Density-matrix bounds for H₂NO and HOF at infinite separation

A is the aminoxyl radical (H₂NO). The model geometry is Cs, with these bond lengths in Å: N–O 1.26; each N–H 1.02. Angles: H1–N–H2 118°, H1–N–O 120°. H_A is its Coulomb Hamiltonian in the natural orbitals of a ²A′ CASSCF(7,6)/cc-pVDZ solution (Cs labels), with 5 inner orbitals (4 a′, 1 a″) kept full. It is counted from the determinant with occupations |222100⟩, at −130.3970 hartree.
1 (a′): π(N–O); N 2p 68%, O 2p 30%
2 (a′): σ(N–H); H 1s 35%, N 2s 35%
3 (a″): σ(N–H); N 2p 58%, H 1s 40%
4 (a′): π*(N–O); O 2p 70%, N 2p 29%
5 (a′): σ*(N–H); H 1s 59%, N 2s 23%
6 (a″): σ*(N–H); H 1s 56%, N 2p 35%

B is hypofluorous acid (HOF). The model geometry is Cs, with these bond lengths in Å: O–F 1.40; O–H 0.97. Angle: H–O–F 99°. H_B is its Coulomb Hamiltonian in the natural orbitals of a ¹A′ CASSCF(4,4)/cc-pVDZ solution (Cs labels), with 7 inner orbitals (5 a′, 2 a″) kept full. It is counted from the determinant with occupations |2200⟩, at −174.7439 hartree.
7 (a′): σ(O–H); O 2p 65%, H 1s 28%
8 (a′): σ(O–F); F 2p 56%, O 2p 42%
9 (a′): σ*(O–F); O 2p 50%, F 2p 39%
10 (a′): σ*(O–H); H 1s 60%, O 2p 22%, non-valence 10%

E is the lowest energy, in millihartree (mEh), of H = H_A + H_B with 11 electrons, in any spin and shared in any way between these fixed orbitals. This finite model is defined by its integrals in double precision, and its lower bounds say nothing about the continuum. Does a lower bound for the whole equal the sum of those for the parts?

Energy bounds are rounded outwards (lower ones down, upper ones up). The gaps and percentages that follow come from the printed numbers.

⟨H⟩ is linear in the one- and two-electron density matrices (the moments), so its minimum under conditions that every state obeys is a lower bound, here certified in interval arithmetic. The minimizing moments are called the optimum. With annihilators a, occupations n = a†a and their total N, ⟨Y†Y⟩ ≥ 0 for any linear combination Y of monomials aa (D), a†a† (Q) or a†a (G). For aaa (T1) or a†aa (T2), the three-electron terms cancel in ⟨Y†Y + YY†⟩ ≥ 0. T2′ is ⟨Y†Y + CC†⟩ ≥ 0, where C is of type a†aa and Y adds single annihilators to it.

With 7 electrons, A's lowest doublet has the leading weights |222100⟩ 0.979, |211111⟩ 0.0076, |220102⟩ 0.0045, |202120⟩ 0.0032. With 4 electrons, B's lowest singlet has the leading weights |2200⟩ 0.949, |2020⟩ 0.037, |0202⟩ 0.0092, |1111⟩ 0.0032. H conserves N_A, the number of electrons on A, so each part can be bounded alone at each charge, by DQG from below and full CI from above.
N_A | charges | spins of the trial states | E_A in | E_B in | sum in
5 | H₂NO²⁺ + HOF²⁻ | 1/2, 0 | [1246.9, 1252.6] | [1277.5, 1277.6] | [2524.4, 2530.2]
6 | H₂NO⁺ + HOF⁻ | 0, 1/2 | [255.9, 262.3] | [248.8, 250.6] | [504.7, 512.9]
7 | H₂NO + HOF | 1/2, 0 | [−48.674, −44.942] | [−84.942, −82.453] | [−133.616, −127.395]
8 | H₂NO⁻ + HOF⁺ | 0, 1/2 | [135.9, 136.9] | [666.5, 669.6] | [802.4, 806.5]
9 | H₂NO²⁻ + HOF²⁺ | 1/2, 1 | [1132.1, 1135.6] | [1995.3, 1995.4] | [3127.4, 3131.0]
By the same method, the other splits lie above 5784. So −133.616 ≤ E ≤ −127.395, and this model's lowest split is H₂NO + HOF. T1 and T2′ on each part raise the lower bound to −127.520. The trial energy of H₂NO⁺ + HOF⁻ is 640.295 mEh higher. This transfer energy is not the real species', since the orbitals were optimized for H₂NO + HOF, and favour those charges. The correlation energy, −E, is thus 127.395 mEh.

Now bound all 10 orbitals together, with spin-averaged moments and only ⟨X(N − 11)⟩ = 0 for X = 1 or a†a. The integer cuts are ⟨(N_A − j)(N_A − j − 1)⟩ ≥ 0 for whole j, which hold since no integer lies between j and j + 1. Gaps are to the numerically exact trial energy, −127.395. The last four columns are rounded, uncertified moments of each optimum.
conditions | E ≥ | gap over correlation energy | seconds | ⟨N_A⟩ | its variance | ⟨H_A⟩ | ⟨H_B⟩
DQ | −4150 | 3158% | 0.5 | 7.000 | −12.000 | −2237.1 | −1912.4
DQ, and variance ≥ 0 | −653 | 413% | 0.7 | 6.892 | 0.000 | −529.4 | −122.9
DQG | −134.00 | 5.2% | 0.9 | 6.998 | 0.000 | −48.9 | −85.1
DQG+T1 | −129.243 | 1.5% | 2.6 | 7.000 | 0.000 | −46.5 | −82.8
DQG, plus T1 and T2′ on each part | −127.675 | 0.22% | 1.7 | 7.000 | 0.000 | −45.1 | −82.6
DQG+T1+T2′ | −127.521 | 0.099% | 21 | 7.000 | 0.000 | −45.0 | −82.5
DQG and integer cuts | −133.90 | 5.1% | 1.1 | 7.000 | 0.000 | −48.8 | −85.1
DQG+T1+T2′ and integer cuts | −127.519 | 0.097% | 25 | 7.000 | 0.000 | −45.0 | −82.5

DQ allows a negative variance, which G forbids with Y = N_A − 7.000. Variance ≥ 0 alone brings 87% of G's gain. DQG on the whole is 0.384 mEh (0.30% of the correlation energy) below DQG on the parts. Its occupations are 1.99, 1.98, 1.98, 1.00, 0.02, 0.02, 1.97, 1.92, 0.08, 0.03, against 2.00, 1.98, 1.98, 1.00, 0.02, 0.02, 1.98, 1.92, 0.08, 0.02 in Ψ, the product of the two trial states, each averaged over its spin. The line through A's lower bounds at 6 and 7 electrons passes under those at every other charge, shown or not, so H_A ≥ 255.9 − 304.574(N_A − 6). At ⟨N_A⟩ − 6 = 0.9978 that asks for −48.1, and the optimum's −48.9 breaks it. The line through B's lower bounds at 4 and 5 electrons passes under those at every other charge, shown or not, so H_B ≥ −84.942 + 333.742(N_B − 4). At ⟨N_B⟩ − 4 = 0.0022 that asks for −84.3, and the optimum's −85.1 breaks it.

The DQ optimum violates G within one part, for example on orbitals 3 [A: σ(N–H)], 5 [A: σ*(N–H)] and 6 [A: σ*(N–H)]. Take Y₁ = a†₅↑a₆↑ and Y₂ = a†₅↑a₃↑.
rounded mean of | Ψ | DQ
Y₁†Y₁ = (1−n₅↑)n₆↑ = n₆↑ − n₅↑n₆↑ | 0.009 | 0.147
Y₂†Y₂ = n₃↑(1−n₅↑) = n₃↑ − n₃↑n₅↑ | 0.982 | 0.049
Y₁†Y₂ = (1 − n₅↑)a†₆↑a₃↑ | 0.000 | 0.399
In the last column the cross term's size exceeds the Cauchy–Schwarz limit √(0.147×0.049) = 0.085. For Y = Y₁ − Y₂, ⟨Y†Y⟩ = 0.147 + 0.049 − 2×0.399 = −0.602, against 0.991 in Ψ. Adding this 2×2 block gains next to nothing.